Three-index inequalities that P, Q and G leave violated

Example 1: hydroxylamine, in 6-31G

Hydroxylamine (H₃NO, SMILES NO). Its nuclei are fixed at these points, in Å:
N 0.683 0.149 0
O −0.719 −0.14 0
H3 1.061 −0.322 −0.821
H4 1.061 −0.322 0.821
H5 −1.153 0.723 0
We keep 14 electrons in 22 localized RHF/6-31G orbitals, and freeze 4 core electrons. Filled in Hartree–Fock: 1 = sp(N), 2 = σ(N–O), 3 = σ(N–H3), 4 = σ(N–H4), 5 = sp(O), 6 = pz(O), 7 = σ(O–H5). Empty: 8 = σ*(N–O), 9 = σ*(N–H3), 10 = σ*(N–H4), 11 = σ*(O–H5). Outer (empty, and beyond the valence shells): 12–15 = s, px, py, pz on N; 16–19 = s, px, py, pz on O; 20 = s on H3; 21 = s on H4; 22 = s on H5.

H is the Hamiltonian in these orbitals, defined by its integrals rounded to doubles, and E₀ is its lowest singlet energy, in this finite basis and not the continuum. Energies are in millihartree, measured from the Hartree–Fock energy, rounded to −130.92419 hartree. Hartree–Fock means the solution that our iterations reach, which need not be the lowest. Bounds are proved, rounding errors included, and other numbers are only computed. The bounds are rounded outwards, and the windows between them come from the printed numbers. A solve can stop short of its optimum, usually by under 0.1 millihartree, so two solves of the same program can differ slightly.

A lower bound L comes from a semidefinite program that writes H − L as a sum of squares, plus terms that vanish at this electron number and spin. The P, Q and G conditions supply the squares O†O in which O is a sum of terms a_p a_q (P), of terms a†_p a†_q (Q), or of terms a†_p a_q and a constant (G). The T2′ condition supplies (C + u)†(C + u) + (C + v)(C + v)†, whose three-body parts cancel. Here C is a sum of cubic terms a†_p a_q a_r, and u and v are sums of single annihilators. The T1 condition supplies C†C + CC† with C a sum of terms a_p a_q a_r. For a singlet, T1 and T2′ each split by the spin of C, into a doublet and a quartet part. The quartet part of T2′ has no u or v, so it is plain T2. The dual program minimizes the energy over one- and two-electron density matrices that give the vanishing terms a zero mean and no allowed square a negative one. No real state need have these relaxed density matrices. A square's mean is a quadratic form in its coefficients, so each condition says that this form's matrix has no negative eigenvalue. To write it, we normal-order the terms with respect to Hartree–Fock, and count distinct products of spin-orbital operators as orthonormal.

An upper bound comes from a trial state, for which we try two or more choices of orbitals and starting point, suggested by a rough solve with the whole T2′ doublet, and keep the most promising. Apart from the bound, we compute the state's second-order perturbation correction, from a random sample of its terms if there are too many to sum.

A selected-CI trial state of about 1 million determinants in localized orbitals gives E₀ ≤ −255.2, and second-order perturbation theory would lower its energy by 0.74. P, Q and G give E₀ ≥ −311.9, so the window between the bounds is 56.7 wide.

We show by hand that no state has the relaxed density matrices of P, Q and G. Any C that is cubic in creators and annihilators has {C†, C} = C†C + CC† ≥ 0, and this anticommutator is at most a two-electron operator. To find short C that violate it, we take the terms that weigh most in the lowest eigenvectors of the T1 and T2 matrices, up to 900 for each spin and symmetry, and run a beam search over sums of up to four of them. Here are a few, picked for both violation and variety, with their coefficients rounded to integers. Spin orbitals are written as an orbital's number and a spin, n is a†a, and means are in thousandths. Everything is real, so ⟨{B†, A}⟩ = ⟨{A†, B}⟩.

Inequality 1 is of type T1, on 1 = sp(N), 5 = sp(O), 6 = pz(O), 7 = σ(O–H5), 11 = σ*(O–H5) and 19 = outer pz(O).
Let A = a19↑ a6↑ a5↑, B = a19↑ a6↑ a1↑ and D = a11↑ a7↑ a5↑.
{A†, A} = 1 − n5↑ − n6↑ − n19↑ + n5↑ n6↑ + n5↑ n19↑ + n6↑ n19↑
{B†, B} = 1 − n1↑ − n6↑ − n19↑ + n1↑ n6↑ + n1↑ n19↑ + n6↑ n19↑
{D†, D} = 1 − n5↑ − n7↑ − n11↑ + n5↑ n7↑ + n5↑ n11↑ + n7↑ n11↑
{A†, B} = −a†5↑ a1↑ + n6↑ a†5↑ a1↑ + n19↑ a†5↑ a1↑
{A†, D} = a†6↑ a†19↑ a11↑ a7↑
{B†, D} = 0
operator | trial state | relaxed
n5↑ | 990.25 | 984.96
n6↑ | 989.79 | 982.81
n19↑ | 8.56 | 10.15
n5↑ n6↑ | 980.67 | 970.36
n5↑ n19↑ | 7.72 | 7.87
n6↑ n19↑ | 0.65 | 0.28
a†5↑ a1↑ | −1.80 | −4.73
n6↑ a†5↑ a1↑ | −1.73 | −6.03
n19↑ a†5↑ a1↑ | −0.06 | 0.07
a†6↑ a†19↑ a11↑ a7↑ | 0.23 | 0.44
n1↑ | 987.45 | 976.19
n1↑ n6↑ | 977.41 | 964.14
n1↑ n19↑ | 8.41 | 6.66
n7↑ | 986.55 | 983.73
n11↑ | 12.62 | 17.36
n5↑ n7↑ | 977.25 | 972.39
n5↑ n11↑ | 11.09 | 12.25
n7↑ n11↑ | 2.14 | 3.05
At the relaxed density matrices:
⟨{A†, A}⟩ = 1000 − 984.96 − 982.81 − 10.15 + 970.36 + 7.87 + 0.28 = 0.59
⟨{B†, B}⟩ = 1000 − 976.19 − 982.81 − 10.15 + 964.14 + 6.66 + 0.28 = 1.93
⟨{D†, D}⟩ = 1000 − 984.96 − 983.73 − 17.36 + 972.39 + 12.25 + 3.05 = 1.64
⟨{A†, B}⟩ = 4.73 − 6.03 + 0.07 = −1.23
⟨{A†, D}⟩ = 0.44
Take C = 3A + 2B − D. Then ⟨{C†, C}⟩ = 9·0.59 + 4·1.93 + 1.64 − 12·1.23 − 6·0.44 = −2.73.
That is negative, where the trial state gives 6.44. Imposing T1 on these triples of orbitals, with every choice of spins, raises the lower bound by less than 0.01.

Inequality 2 is of type T2, on 1 = sp(N), 3 = σ(N–H3), 4 = σ(N–H4), 10 = σ*(N–H4) and 14 = outer py(N).
Let A = a†4↓ a4↑ a1↑, B = a†1↓ a4↑ a1↑, D = a†3↓ a4↑ a1↑ and F = a†10↓ a14↑ a4↑.
{A†, A} = n4↓ + n1↑ n4↑ − n1↑ n4↓ − n4↑ n4↓
{B†, B} = n1↓ + n1↑ n4↑ − n1↑ n1↓ − n1↓ n4↑
{D†, D} = n3↓ + n1↑ n4↑ − n1↑ n3↓ − n3↓ n4↑
{F†, F} = n10↓ + n4↑ n14↑ − n4↑ n10↓ − n10↓ n14↑
{A†, B} = a†1↓ a4↓ − n1↑ a†1↓ a4↓ − n4↑ a†1↓ a4↓
{A†, D} = a†3↓ a4↓ − n1↑ a†3↓ a4↓ − n4↑ a†3↓ a4↓
{A†, F} = a†1↑ a†10↓ a4↓ a14↑
{B†, D} = a†3↓ a1↓ − n1↑ a†3↓ a1↓ − n4↑ a†3↓ a1↓
{B†, F} = a†1↑ a†10↓ a1↓ a14↑
{D†, F} = a†1↑ a†10↓ a3↓ a14↑
operator | trial state | relaxed
n4↓ | 985.94 | 982.15
n1↑ n4↑ | 974.10 | 964.08
n1↑ n4↓ | 975.14 | 965.72
n4↑ n4↓ | 980.31 | 978.40
a†1↓ a4↓ | 1.40 | 1.71
n1↑ a†1↓ a4↓ | 1.45 | 3.23
n4↑ a†1↓ a4↓ | 0.39 | 1.19
a†3↓ a4↓ | 2.31 | 2.12
n1↑ a†3↓ a4↓ | 1.98 | 2.12
n4↑ a†3↓ a4↓ | 1.48 | 1.64
a†1↑ a†10↓ a4↓ a14↑ | −4.19 | −4.75
n1↓ | 987.45 | 976.19
n1↑ n1↓ | 980.68 | 964.11
n1↓ n4↑ | 975.14 | 965.72
a†3↓ a1↓ | 1.40 | 1.71
n1↑ a†3↓ a1↓ | 1.45 | 3.23
n4↑ a†3↓ a1↓ | 1.19 | 2.30
a†1↑ a†10↓ a1↓ a14↑ | 0.36 | 0.32
n3↓ | 985.94 | 982.15
n1↑ n3↓ | 975.14 | 965.72
n3↓ n4↑ | 973.30 | 970.62
a†1↑ a†10↓ a3↓ a14↑ | 0.33 | 0.63
n10↓ | 12.45 | 17.56
n4↑ n14↑ | 6.29 | 7.09
n4↑ n10↓ | 4.55 | 4.42
n10↓ n14↑ | 0.88 | 1.98
At the relaxed density matrices:
⟨{A†, A}⟩ = 982.15 + 964.08 − 965.72 − 978.40 = 2.11
⟨{B†, B}⟩ = 976.19 + 964.08 − 964.11 − 965.72 = 10.44
⟨{D†, D}⟩ = 982.15 + 964.08 − 965.72 − 970.62 = 9.89
⟨{F†, F}⟩ = 17.56 + 7.09 − 4.42 − 1.98 = 18.25
⟨{A†, B}⟩ = 1.71 − 3.23 − 1.19 = −2.71
⟨{A†, D}⟩ = 2.12 − 2.12 − 1.64 = −1.64
⟨{A†, F}⟩ = −4.75
⟨{B†, D}⟩ = 1.71 − 3.23 − 2.30 = −3.82
⟨{B†, F}⟩ = 0.32
⟨{D†, F}⟩ = 0.63
Take C = 8A + 3B + 2D + 2F. Then ⟨{C†, C}⟩ = 64·2.11 + 9·10.44 + 4·9.89 + 4·18.25 − 48·2.71 − 32·1.64 − 32·4.75 − 12·3.82 + 12·0.32 + 8·0.63 = −29.96.
That is negative, where the trial state gives 245.05. Imposing T2′ on these triples of orbitals, with every choice of spins and any u and v, raises the lower bound by less than 0.01.

Inequality 3 is of type T1, on 2 = σ(N–O), 8 = σ*(N–O), 12 = outer s(N), 13 = outer px(N), 16 = outer s(O) and 17 = outer px(O).
Let A = a17↑ a8↑ a2↑, B = a13↑ a8↑ a2↑, D = a16↑ a8↑ a2↑ and F = a12↑ a8↑ a2↑.
{A†, A} = 1 − n2↑ − n8↑ − n17↑ + n2↑ n8↑ + n2↑ n17↑ + n8↑ n17↑
{B†, B} = 1 − n2↑ − n8↑ − n13↑ + n2↑ n8↑ + n2↑ n13↑ + n8↑ n13↑
{D†, D} = 1 − n2↑ − n8↑ − n16↑ + n2↑ n8↑ + n2↑ n16↑ + n8↑ n16↑
{F†, F} = 1 − n2↑ − n8↑ − n12↑ + n2↑ n8↑ + n2↑ n12↑ + n8↑ n12↑
{A†, B} = −a†17↑ a13↑ + n2↑ a†17↑ a13↑ + n8↑ a†17↑ a13↑
{A†, D} = −a†17↑ a16↑ + n2↑ a†17↑ a16↑ + n8↑ a†17↑ a16↑
{A†, F} = −a†17↑ a12↑ + n2↑ a†17↑ a12↑ + n8↑ a†17↑ a12↑
{B†, D} = −a†13↑ a16↑ + n2↑ a†13↑ a16↑ + n8↑ a†13↑ a16↑
{B†, F} = −a†13↑ a12↑ + n2↑ a†13↑ a12↑ + n8↑ a†13↑ a12↑
{D†, F} = −a†16↑ a12↑ + n2↑ a†16↑ a12↑ + n8↑ a†16↑ a12↑
operator | trial state | relaxed
n2↑ | 975.39 | 972.40
n8↑ | 25.59 | 33.76
n17↑ | 2.52 | 3.73
n2↑ n8↑ | 5.82 | 8.21
n2↑ n17↑ | 0.89 | 0.84
n8↑ n17↑ | 0.07 | 1.51
a†17↑ a13↑ | −0.64 | −0.86
n2↑ a†17↑ a13↑ | 0.03 | 0.20
n8↑ a†17↑ a13↑ | 0.00 | −0.52
a†17↑ a16↑ | −0.82 | −0.86
n2↑ a†17↑ a16↑ | −1.01 | −1.18
n8↑ a†17↑ a16↑ | −0.07 | −0.64
a†17↑ a12↑ | 0.37 | 0.59
n2↑ a†17↑ a12↑ | 0.05 | 0.03
n8↑ a†17↑ a12↑ | 0.00 | 0.14
n13↑ | 1.97 | 3.51
n2↑ n13↑ | 0.73 | 0.85
n8↑ n13↑ | 0.07 | 1.28
a†13↑ a16↑ | −0.36 | −0.61
n2↑ a†13↑ a16↑ | −0.15 | −0.25
n8↑ a†13↑ a16↑ | 0.01 | −0.18
a†13↑ a12↑ | 0.25 | 0.01
n2↑ a†13↑ a12↑ | 0.52 | 0.51
n8↑ a†13↑ a12↑ | 0.04 | 0.02
n16↑ | 3.32 | 4.70
n2↑ n16↑ | 2.89 | 3.32
n8↑ n16↑ | 0.21 | 1.60
a†16↑ a12↑ | 0.47 | 0.71
n2↑ a†16↑ a12↑ | 0.35 | 0.49
n8↑ a†16↑ a12↑ | 0.06 | 0.17
n12↑ | 2.29 | 3.19
n2↑ n12↑ | 1.99 | 2.28
n8↑ n12↑ | 0.13 | 0.83
At the relaxed density matrices:
⟨{A†, A}⟩ = 1000 − 972.40 − 33.76 − 3.73 + 8.21 + 0.84 + 1.51 = 0.67
⟨{B†, B}⟩ = 1000 − 972.40 − 33.76 − 3.51 + 8.21 + 0.85 + 1.28 = 0.67
⟨{D†, D}⟩ = 1000 − 972.40 − 33.76 − 4.70 + 8.21 + 3.32 + 1.60 = 2.27
⟨{F†, F}⟩ = 1000 − 972.40 − 33.76 − 3.19 + 8.21 + 2.28 + 0.83 = 1.97
⟨{A†, B}⟩ = 0.86 + 0.20 − 0.52 = 0.54
⟨{A†, D}⟩ = 0.86 − 1.18 − 0.64 = −0.96
⟨{A†, F}⟩ = −0.59 + 0.03 + 0.14 = −0.42
⟨{B†, D}⟩ = 0.61 − 0.25 − 0.18 = 0.18
⟨{B†, F}⟩ = −0.01 + 0.51 + 0.02 = 0.52
⟨{D†, F}⟩ = −0.71 + 0.49 + 0.17 = −0.05
Take C = 2A − 2B + D + F. Then ⟨{C†, C}⟩ = 4·0.67 + 4·0.67 + 2.27 + 1.97 − 8·0.54 − 4·0.96 − 4·0.42 − 4·0.18 − 4·0.52 − 2·0.05 = −3.14.
That is negative, where the trial state gives 27.17. Imposing T1 on these triples of orbitals, with every choice of spins, raises the lower bound by less than 0.01.

Now we try longer operators. For each condition below we find the lowest eigenvector of its whole matrix at the relaxed density matrices of P, Q and G. We rank its cubic terms by their squared coefficient times their diagonal element's height above that eigenvalue. We take the highest, with every choice of spins on the same orbitals, and impose the condition on those alone, with any u and v for T2′. The eigenvalues are those of that smaller matrix, in thousandths. A negative eigenvalue is a violation, and any above −0.05 is shown as 0.

T2 quartet:
cubic terms | lowest eigenvalue | fifth | E₀ ≥ | gain
10 | 0 | 0 | −311.9 | 0.0
30 | −3.4 | 0 | −311.4 | 0.5
100 | −6.0 | −1.1 | −310.5 | 1.4
300 | −7.2 | −2.8 | −309.1 | 2.8
1000 | −8.0 | −4.7 | −306.1 | 5.8
5082 (all) | −8.2 | −7.2 | −290.4 | 21.5

T2′ doublet:
cubic terms | lowest eigenvalue | fifth | E₀ ≥ | gain
17 | 0 | 0 | −311.9 | 0.0
49 | −9.0 | 0 | −311.2 | 0.7
156 | −15.3 | −1.5 | −309.7 | 2.2
464 | −19.8 | −5.0 | −304.9 | 7.0
1485 | −23.2 | −9.9 | −291.4 | 20.5
4261 | −24.4 | −14.4 | −269.4 | 42.5
10648 (all) | −24.7 | −18.0 | −257.5 | 54.4

Example 2: nitroxyl with its O–N–H angle at 180°, in 6-31G

The definitions and methods carry over from above, with every symbol now referring to this example.

Nitroxyl (HNO, SMILES N=O), with its O–N–H angle set to 180°. Its nuclei are fixed at these points, in Å:
N 0.397 0.357 0
O −0.496 −0.446 0
H 1.188 1.066 0
We keep 12 electrons in 18 localized RHF/6-31G orbitals, and freeze 4 core electrons. Filled in Hartree–Fock: 1 = p(N), 2 = σ(N–O), 3 = πz(N–O), 4 = σ(N–H), 5 = s(O), 6 = p(O). Empty: 7 = σ*(N–O), 8 = πz*(N–O), 9 = σ*(N–H). Outer (empty, and beyond the valence shells): 10–13 = s, px, py, pz on N; 14–17 = s, px, py, pz on O; 18 = s on H.

Energies are in millihartree, measured from the Hartree–Fock energy, rounded to −129.61095 hartree.

A selected-CI trial state of about 500,000 determinants in natural orbitals gives E₀ ≤ −258.2, and second-order perturbation theory would lower its energy by 0.31. P, Q and G give E₀ ≥ −338.5, so the window between the bounds is 80.3 wide.

Inequality 1 is of type T1, on 3 = πz(N–O), 8 = πz*(N–O) and 13 = outer pz(N).
Let C = a13↑ a8↑ a3↑.
{C†, C} = 1 − n3↑ − n8↑ − n13↑ + n3↑ n8↑ + n3↑ n13↑ + n8↑ n13↑
operator | trial state | relaxed
n3↑ | 969.3 | 966.2
n8↑ | 509.6 | 493.7
n13↑ | 13.0 | 15.8
n3↑ n8↑ | 482.6 | 461.1
n3↑ n13↑ | 9.7 | 6.9
n8↑ n13↑ | 2.1 | 1.7
At the relaxed density matrices:
⟨{C†, C}⟩ = 1000 − 966.2 − 493.7 − 15.8 + 461.1 + 6.9 + 1.7 = −6.0
That is negative, where the trial state gives 2.5. Imposing T1 on this triple of orbitals, with every choice of spins, raises the lower bound by 0.36.

Inequality 2 is of type T1, on 3 = πz(N–O), 8 = πz*(N–O) and 17 = outer pz(O).
Let A = a17↑ a3↑ a8↓ and B = a17↑ a8↑ a3↓.
{A†, A} = 1 − n3↑ − n17↑ − n8↓ + n3↑ n17↑ + n3↑ n8↓ + n8↓ n17↑
{B†, B} = 1 − n8↑ − n17↑ − n3↓ + n8↑ n17↑ + n3↓ n8↑ + n3↓ n17↑
{A†, B} = a†3↑ a†8↓ a3↓ a8↑
operator | trial state | relaxed
n3↑ | 969.3 | 966.2
n17↑ | 7.3 | 9.7
n8↓ | 509.6 | 493.7
n3↑ n17↑ | 3.3 | 1.3
n3↑ n8↓ | 485.3 | 466.2
n8↓ n17↑ | 2.2 | 4.1
a†3↑ a†8↓ a3↓ a8↑ | 2.7 | 5.1
n8↑ | 509.6 | 493.7
n3↓ | 969.3 | 966.2
n8↑ n17↑ | 2.7 | 1.7
n3↓ n8↑ | 485.3 | 466.2
n3↓ n17↑ | 5.4 | 4.2
At the relaxed density matrices:
⟨{A†, A}⟩ = 1000 − 966.2 − 9.7 − 493.7 + 1.3 + 466.2 + 4.1 = 2.0
⟨{B†, B}⟩ = 1000 − 493.7 − 9.7 − 966.2 + 1.7 + 466.2 + 4.2 = 2.5
⟨{A†, B}⟩ = 5.1
Take C = A − B. Then ⟨{C†, C}⟩ = 2.0 + 2.5 − 2·5.1 = −5.7.
That is negative, where the trial state gives 6.4. Imposing T1 on these triples of orbitals, with every choice of spins, raises the lower bound by 0.47.

Inequality 3 is of type T1, on 1 = p(N), 6 = p(O), 11 = outer px(N) and 12 = outer py(N).
Let A = a12↑ a6↑ a1↑ and B = a11↑ a6↑ a1↑.
{A†, A} = 1 − n1↑ − n6↑ − n12↑ + n1↑ n6↑ + n1↑ n12↑ + n6↑ n12↑
{B†, B} = 1 − n1↑ − n6↑ − n11↑ + n1↑ n6↑ + n1↑ n11↑ + n6↑ n11↑
{A†, B} = −a†12↑ a11↑ + n1↑ a†12↑ a11↑ + n6↑ a†12↑ a11↑
operator | trial state | relaxed
n1↑ | 708.3 | 698.3
n6↑ | 778.5 | 768.4
n12↑ | 3.9 | 6.5
n1↑ n6↑ | 491.3 | 468.8
n1↑ n12↑ | 0.5 | 0.7
n6↑ n12↑ | 2.7 | 1.6
a†12↑ a11↑ | −2.6 | −3.8
n1↑ a†12↑ a11↑ | 0.1 | 0.3
n6↑ a†12↑ a11↑ | −1.8 | −0.4
n11↑ | 3.4 | 5.7
n1↑ n11↑ | 0.5 | 0.8
n6↑ n11↑ | 2.4 | 1.5
At the relaxed density matrices:
⟨{A†, A}⟩ = 1000 − 698.3 − 768.4 − 6.5 + 468.8 + 0.7 + 1.6 = −2.1
⟨{B†, B}⟩ = 1000 − 698.3 − 768.4 − 5.7 + 468.8 + 0.8 + 1.5 = −1.3
⟨{A†, B}⟩ = 3.8 + 0.3 − 0.4 = 3.7
Take C = A − B. Then ⟨{C†, C}⟩ = −2.1 − 1.3 − 2·3.7 = −10.8.
That is negative, where the trial state gives 6.0. Imposing T1 on these triples of orbitals, with every choice of spins, raises the lower bound by 0.29.

Inequality 4 is of type T2, on 1 = p(N), 3 = πz(N–O), 6 = p(O) and 8 = πz*(N–O).
Let A = a†6↓ a8↑ a3↑ and B = a†1↓ a8↑ a3↑.
{A†, A} = n6↓ + n3↑ n8↑ − n3↑ n6↓ − n6↓ n8↑
{B†, B} = n1↓ + n3↑ n8↑ − n1↓ n3↑ − n1↓ n8↑
{A†, B} = a†1↓ a6↓ − n3↑ a†1↓ a6↓ − n8↑ a†1↓ a6↓
operator | trial state | relaxed
n6↓ | 778.46 | 768.43
n3↑ n8↑ | 482.57 | 461.13
n3↑ n6↓ | 758.94 | 750.52
n6↓ n8↑ | 496.23 | 370.25
a†1↓ a6↓ | 224.19 | 231.05
n3↑ a†1↓ a6↓ | 228.27 | 234.07
n8↑ a†1↓ a6↓ | −4.90 | 124.23
n1↓ | 708.28 | 698.28
n1↓ n3↑ | 692.80 | 684.14
n1↓ n8↑ | 492.05 | 330.68
At the relaxed density matrices:
⟨{A†, A}⟩ = 768.43 + 461.13 − 750.52 − 370.25 = 108.79
⟨{B†, B}⟩ = 698.28 + 461.13 − 684.14 − 330.68 = 144.59
⟨{A†, B}⟩ = 231.05 − 234.07 − 124.23 = −127.25
Take C = 6A + 5B. Then ⟨{C†, C}⟩ = 36·108.79 + 25·144.59 − 60·127.25 = −103.81.
That is negative, where the trial state gives 410.16. Imposing T2′ on these triples of orbitals, with every choice of spins and any u and v, raises the lower bound by less than 0.01.

Inequality 5 is of type T1, on 3 = πz(N–O), 8 = πz*(N–O) and 13 = outer pz(N).
Let A = a13↑ a3↑ a8↓, B = a13↑ a8↑ a3↓ and D = a8↑ a3↑ a8↓.
{A†, A} = 1 − n3↑ − n13↑ − n8↓ + n3↑ n13↑ + n3↑ n8↓ + n8↓ n13↑
{B†, B} = 1 − n8↑ − n13↑ − n3↓ + n8↑ n13↑ + n3↓ n8↑ + n3↓ n13↑
{D†, D} = 1 − n3↑ − n8↑ − n8↓ + n3↑ n8↑ + n3↑ n8↓ + n8↑ n8↓
{A†, B} = a†3↑ a†8↓ a3↓ a8↑
{A†, D} = −a†13↑ a8↑ + n3↑ a†13↑ a8↑ + n8↓ a†13↑ a8↑
{B†, D} = −a†13↑ a†3↓ a8↓ a3↑
operator | trial state | relaxed
n3↑ | 969.26 | 966.23
n13↑ | 13.00 | 15.78
n8↓ | 509.57 | 493.68
n3↑ n13↑ | 9.72 | 6.88
n3↑ n8↓ | 485.31 | 466.19
n8↓ n13↑ | 2.15 | 7.00
a†3↑ a†8↓ a3↓ a8↑ | 2.75 | 5.06
a†13↑ a8↑ | 56.62 | 52.21
n3↑ a†13↑ a8↑ | 55.79 | 51.93
n8↓ a†13↑ a8↑ | 3.45 | 31.76
n8↑ | 509.57 | 493.68
n3↓ | 969.26 | 966.23
n8↑ n13↑ | 2.05 | 1.67
n3↓ n8↑ | 485.31 | 466.19
n3↓ n13↑ | 11.01 | 9.48
a†13↑ a†3↓ a8↓ a3↑ | −2.00 | −1.24
n3↑ n8↑ | 482.57 | 461.13
n8↑ n8↓ | 42.20 | 271.48
At the relaxed density matrices:
⟨{A†, A}⟩ = 1000 − 966.23 − 15.78 − 493.68 + 6.88 + 466.19 + 7.00 = 4.38
⟨{B†, B}⟩ = 1000 − 493.68 − 15.78 − 966.23 + 1.67 + 466.19 + 9.48 = 1.65
⟨{D†, D}⟩ = 1000 − 966.23 − 493.68 − 493.68 + 461.13 + 466.19 + 271.48 = 245.21
⟨{A†, B}⟩ = 5.06
⟨{A†, D}⟩ = −52.21 + 51.93 + 31.76 = 31.48
⟨{B†, D}⟩ = 1.24
Take C = 6A − 5B − D. Then ⟨{C†, C}⟩ = 36·4.38 + 25·1.65 + 245.21 − 60·5.06 − 12·31.48 + 10·1.24 = −224.82.
That is negative, where the trial state gives 201.34. Imposing T1 on these triples of orbitals, with every choice of spins, raises the lower bound by 0.36.

Inequality 6 is of type T2, on 1 = p(N), 3 = πz(N–O), 6 = p(O), 8 = πz*(N–O), 16 = outer py(O) and 17 = outer pz(O).
Let A = a†3↑ a6↑ a1↑, B = a†17↑ a16↑ a1↑, D = a†1↓ a3↓ a6↑ and F = a†8↓ a1↓ a6↑.
{A†, A} = n3↑ − n1↑ n3↑ + n1↑ n6↑ − n3↑ n6↑
{B†, B} = n17↑ + n1↑ n16↑ − n1↑ n17↑ − n16↑ n17↑
{D†, D} = n1↓ − n1↓ n6↑ + n3↓ n6↑ − n1↓ n3↓
{F†, F} = n8↓ + n1↓ n6↑ − n6↑ n8↓ − n1↓ n8↓
{A†, B} = a†6↑ a†17↑ a16↑ a3↑
{A†, D} = −a†1↑ a†1↓ a3↓ a3↑
{A†, F} = −a†1↑ a†8↓ a1↓ a3↑
{B†, D} = 0
{B†, F} = 0
{D†, F} = 0
operator | trial state | relaxed
n3↑ | 969.26 | 966.23
n1↑ n3↑ | 681.35 | 682.70
n1↑ n6↑ | 491.34 | 468.84
n3↑ n6↑ | 750.78 | 748.97
a†6↑ a†17↑ a16↑ a3↑ | 1.89 | 3.63
a†1↑ a†1↓ a3↓ a3↑ | 0.50 | 18.65
a†1↑ a†8↓ a1↓ a3↑ | −45.22 | −31.12
n17↑ | 7.33 | 9.71
n1↑ n16↑ | 3.02 | 1.65
n1↑ n17↑ | 4.11 | 4.47
n16↑ n17↑ | 0.32 | 0.59
n1↓ | 708.28 | 698.28
n1↓ n6↑ | 492.04 | 574.59
n3↓ n6↑ | 758.94 | 750.52
n1↓ n3↓ | 681.35 | 682.70
n8↓ | 509.57 | 493.68
n6↑ n8↓ | 496.23 | 370.25
n1↓ n8↓ | 230.31 | 217.74
At the relaxed density matrices:
⟨{A†, A}⟩ = 966.23 − 682.70 + 468.84 − 748.97 = 3.40
⟨{B†, B}⟩ = 9.71 + 1.65 − 4.47 − 0.59 = 6.30
⟨{D†, D}⟩ = 698.28 − 574.59 + 750.52 − 682.70 = 191.51
⟨{F†, F}⟩ = 493.68 + 574.59 − 370.25 − 217.74 = 480.28
⟨{A†, B}⟩ = 3.63
⟨{A†, D}⟩ = −18.65
⟨{A†, F}⟩ = 31.12
Take C = 15A − 7B + D − F. Then ⟨{C†, C}⟩ = 225·3.40 + 49·6.30 + 191.51 + 480.28 − 210·3.63 − 30·18.65 − 30·31.12 = −509.91.
That is negative, where the trial state gives 5496.23. Imposing T2′ on these triples of orbitals, with every choice of spins and any u and v, raises the lower bound by 0.07.

Now we try longer operators.

T1 doublet:
cubic terms | lowest eigenvalue | fifth | E₀ ≥ | gain
13 | −2.0 | 0 | −338.5 | 0.0
37 | −8.4 | −0.4 | −337.6 | 0.9
132 | −10.8 | −3.0 | −335.8 | 2.7
395 | −12.0 | −5.3 | −330.8 | 7.7
1938 (all) | −12.2 | −9.1 | −316.6 | 21.9

T1 quartet:
cubic terms | lowest eigenvalue | fifth | E₀ ≥ | gain
10 | −7.0 | 0 | −337.7 | 0.8
30 | −9.1 | −1.6 | −335.3 | 3.2
100 | −9.4 | −4.1 | −334.8 | 3.7
816 (all) | −9.4 | −6.3 | −328.9 | 9.6

T2 quartet:
cubic terms | lowest eigenvalue | fifth | E₀ ≥ | gain
10 | −6.8 | 0 | −338.2 | 0.3
30 | −12.1 | 0 | −337.7 | 0.8
100 | −15.2 | −1.7 | −336.4 | 2.1
300 | −16.2 | −4.5 | −333.5 | 5.0
2754 (all) | −16.3 | −10.4 | −313.0 | 25.5

T2′ doublet:
cubic terms | lowest eigenvalue | fifth | E₀ ≥ | gain
15 | −22.2 | 0 | −337.4 | 1.1
46 | −39.1 | 0 | −335.2 | 3.3
145 | −47.9 | −1.5 | −332.2 | 6.3
424 | −51.8 | −9.7 | −327.2 | 11.3
1297 | −53.2 | −14.5 | −311.9 | 26.6
5832 (all) | −53.3 | −32.0 | −263.4 | 75.1